The equation of state of the extended Hubbard model on a chain with triangles, 7-rings and five sites per cell

Spin-½ electrons move on an infinite one-dimensional lattice with sites A, B, C, D and E in each cell. Each cell's bonds, with the far end's cell offset in brackets, are of four types:
  α: A–D, B–A(1)
  β: B–C, B–E, C–D, D–E
  γ: C–E
  δ: D–B(1)
Coordination numbers are 2 for A, 4 for B and D, and 3 for C and E.

  H = Σ_bonds [−t T_ij + V n_i n_j] + Σ_sites U d_i,

with T_ij = Σ_σ (c†_iσ c_jσ + h.c.), n_i = n_i↑ + n_i↓ and d_i = n_i↑ n_i↓. Here t = 1, V = 0.5 and U = 5. Let e(n) be the ground-state energy per site at n electrons per site. What do bounds on it prove about the chemical potential, the charge gap at n = 3/5 and phase separation?

Bounds are rounded outwards (lower ones down, upper ones up), and the lines' intercepts down. Percentages come from the printed numbers.

Lower bounds come from Anderson's argument. In a symmetry-averaged state equivalent terms have equal means, so one cell of H − μ Σ n_i has the same mean as any cluster operator h with the same total coefficient for each type of term. That mean is at least the lowest level of h over all particle numbers, or the sum of these if several clusters share h. The equivalent sites are B ~ D and C ~ E. The coefficients are optimized on the sites A0 C0 D0 E0 (I) and C0 D0 E0 B1 (II), and then on D0 A1 B1 C1 D1 E1 A2 B2, there with T_ij and S_i·S_j allowed on further pairs (S_i the spin at i), in 3 s a point. Sites are named by position, so B1 is site B of cell 1. Upper bounds are from matrix-product states of bond dimension up to 56. The gap between the two is given relative to the energy that the upper bound gains over uncorrelated sites, filled at random so as to minimize just the on-site terms.

At n = 3/5, with sites numbered from 1 as listed, the coefficients on four sites, at μ = 1.14, round to
  h on I = −2 T_13 − 2.59(T_23 + T_34)/2 − 0.72 T_24 + 5 d_1 + 5.79 d_3 + 6.55(d_2 + d_4)/2 + n_1 n_3 + 0.93(n_2 n_3 + n_3 n_4)/2 + 0.24 n_2 n_4 − 1.14 n_1 − 1.04 n_3 − 1.13(n_2 + n_4)/2.
  h on II = −1.41(T_12 + T_23)/2 − 0.28 T_13 − T_24 + 3.39 d_2 + 0.82 d_4 + 3.45(d_1 + d_3)/2 + 1.07(n_1 n_2 + n_2 n_3)/2 + 0.26 n_1 n_3 + 0.5 n_2 n_4 − 0.84 n_2 − 0.4 n_4 − 1.15(n_1 + n_3)/2.
With 0, 1, 2, … electrons the lowest levels are about 0.00, −3.84, −6.169, −6.172, −4.78, −1.82, 2.34, 9.34, 19.40 on I; 0.00, −2.17, −3.399, −3.399, −3.05, −1.79, 0.28, 4.03, 10.20 on II. The proved minima give e ≥ [−6.1722 − 3.3988 + 1.14 × 3]/5 ≥ −1.231. A separate certificate, not shown, has less rounded coefficients, and its own minima over all particle numbers give −1.230.

The table's other lower bounds, including all those on 8 sites, come from separate certificates that are not shown. Unless stated otherwise, what follows uses the better lower bound in each row. Each certificate holds at every density, as a line of slope μ below e(n).
n | lower bound, 4 sites | lower bound, 8 sites | upper bound | uncorrelated sites | gap | the better bound's line
1/5 | −0.665 | −0.625 | −0.582 | 0.032 | 7.0% | −0.082 − 2.719n
2/5 | −1.122 | −0.951 | −0.877 | 0.128 | 7.4% | −0.58 − 0.928n
3/5 | −1.230 | −0.984 | −0.914 | 0.288 | 5.8% | −1.484 + 0.833n
4/5 | −0.908 | −0.652 | −0.539 | 0.512 | 11% | −2.748 + 2.619n
1 | −0.309 | 0.031 | 0.181 | 0.800 | 24% | −4.889 + 4.92n
6/5 | 0.765 | 1.095 | 1.245 | 2.152 | 17% | −6.045 + 5.95n
7/5 | 2.222 | 2.449 | 2.563 | 3.568 | 11% | −8.495 + 7.817n
8/5 | 3.900 | 4.051 | 4.138 | 5.048 | 9.6% | −10.116 + 8.854n
9/5 | 5.925 | 5.988 | 6.028 | 6.592 | 7.1% | −13.458 + 10.803n
Exactly, e(0) = 0 and e(2) = 8.2.

Since e is convex, its slopes on either side of n lie between those of any chords to a lower and a higher density. The best chords give:
  n = 1/5: μ ≥ (−0.625 − 0)/0.2 ≥ −3.13 and μ ≤ (−0.877 + 0.625)/0.2 ≤ −1.26
  n = 2/5: μ ≥ (−0.951 + 0.582)/0.2 ≥ −1.85 and μ ≤ (−0.914 + 0.951)/0.2 ≤ 0.19
  n = 3/5: μ ≥ (−0.984 + 0.877)/0.2 ≥ −0.54 and μ ≤ (−0.539 + 0.984)/0.2 ≤ 2.23
  n = 4/5: μ ≥ (−0.652 + 0.914)/0.2 ≥ 1.31 and μ ≤ (0.181 + 0.652)/0.2 ≤ 4.17
  n = 1: μ ≥ (0.031 + 0.539)/0.2 ≥ 2.85 and μ ≤ (1.245 − 0.031)/0.2 ≤ 6.07
  n = 6/5: μ ≥ (1.095 − 0.181)/0.2 ≥ 4.57 and μ ≤ (2.563 − 1.095)/0.2 ≤ 7.34
  n = 7/5: μ ≥ (2.449 − 1.245)/0.2 ≥ 6.02 and μ ≤ (4.138 − 2.449)/0.2 ≤ 8.45
  n = 8/5: μ ≥ (4.051 − 2.563)/0.2 ≥ 7.44 and μ ≤ (6.028 − 4.051)/0.2 ≤ 9.89
  n = 9/5: μ ≥ (5.988 − 4.138)/0.2 ≥ 9.25 and μ ≤ (8.2 − 5.988)/0.2 ≤ 11.06
The charge gap at n = 3/5, the jump of the slope, is at most 2.23 + 0.54 = 2.77. Chords cannot show that it is positive.

If two densities coexist, e is linear between them. That rules out these pairs, and any that enclose them:
  0 and 2/5: mixed with weights 1/2 and 1/2, they have energy at least −0.476, but e(1/5) ≤ −0.582;
  1/5 and 3/5: mixed with weights 1/2 and 1/2, they have energy at least −0.805, but e(2/5) ≤ −0.877;
  2/5 and 4/5: mixed with weights 1/2 and 1/2, they have energy at least −0.802, but e(3/5) ≤ −0.914;
  3/5 and 1: mixed with weights 1/2 and 1/2, they have energy at least −0.477, but e(4/5) ≤ −0.539;
  4/5 and 6/5: mixed with weights 1/2 and 1/2, they have energy at least 0.221, but e(1) ≤ 0.181;
  6/5 and 8/5: mixed with weights 1/2 and 1/2, they have energy at least 2.573, but e(7/5) ≤ 2.563;
  7/5 and 9/5: mixed with weights 1/2 and 1/2, they have energy at least 4.218, but e(8/5) ≤ 4.138;
  8/5 and 2: mixed with weights 1/2 and 1/2, they have energy at least 6.125, but e(9/5) ≤ 6.028.

At a given μ the density minimizes e − μn. A line a + sn and a trial value Φ of e − μn then require a + (s − μ)n ≤ Φ.
  At μ = 0 the state with n = 3/5 reaches −0.914, so n ≥ (−0.914 + 0.580)/(−0.928) ≥ 0.35 and n ≤ (−0.914 + 1.484)/0.833 ≤ 0.69.
  At μ = 2.5 the state with n = 4/5 reaches −2.539, so n ≥ (−2.539 + 1.484)/(0.833 − 2.5) ≥ 0.63 and n ≤ (−2.539 + 4.889)/(4.92 − 2.5) ≤ 0.98.
  At μ = 5.5 the state with n = 6/5 reaches −5.355, so n ≥ (−5.355 + 2.748)/(2.619 − 5.5) ≥ 0.90 and n ≤ (−5.355 + 8.495)/(7.817 − 5.5) ≤ 1.36.
  At μ = 8 the state with n = 8/5 reaches −8.662, so n ≥ (−8.662 + 6.045)/(5.95 − 8) ≥ 1.27 and n ≤ (−8.662 + 10.116)/(8.854 − 8) ≤ 1.71.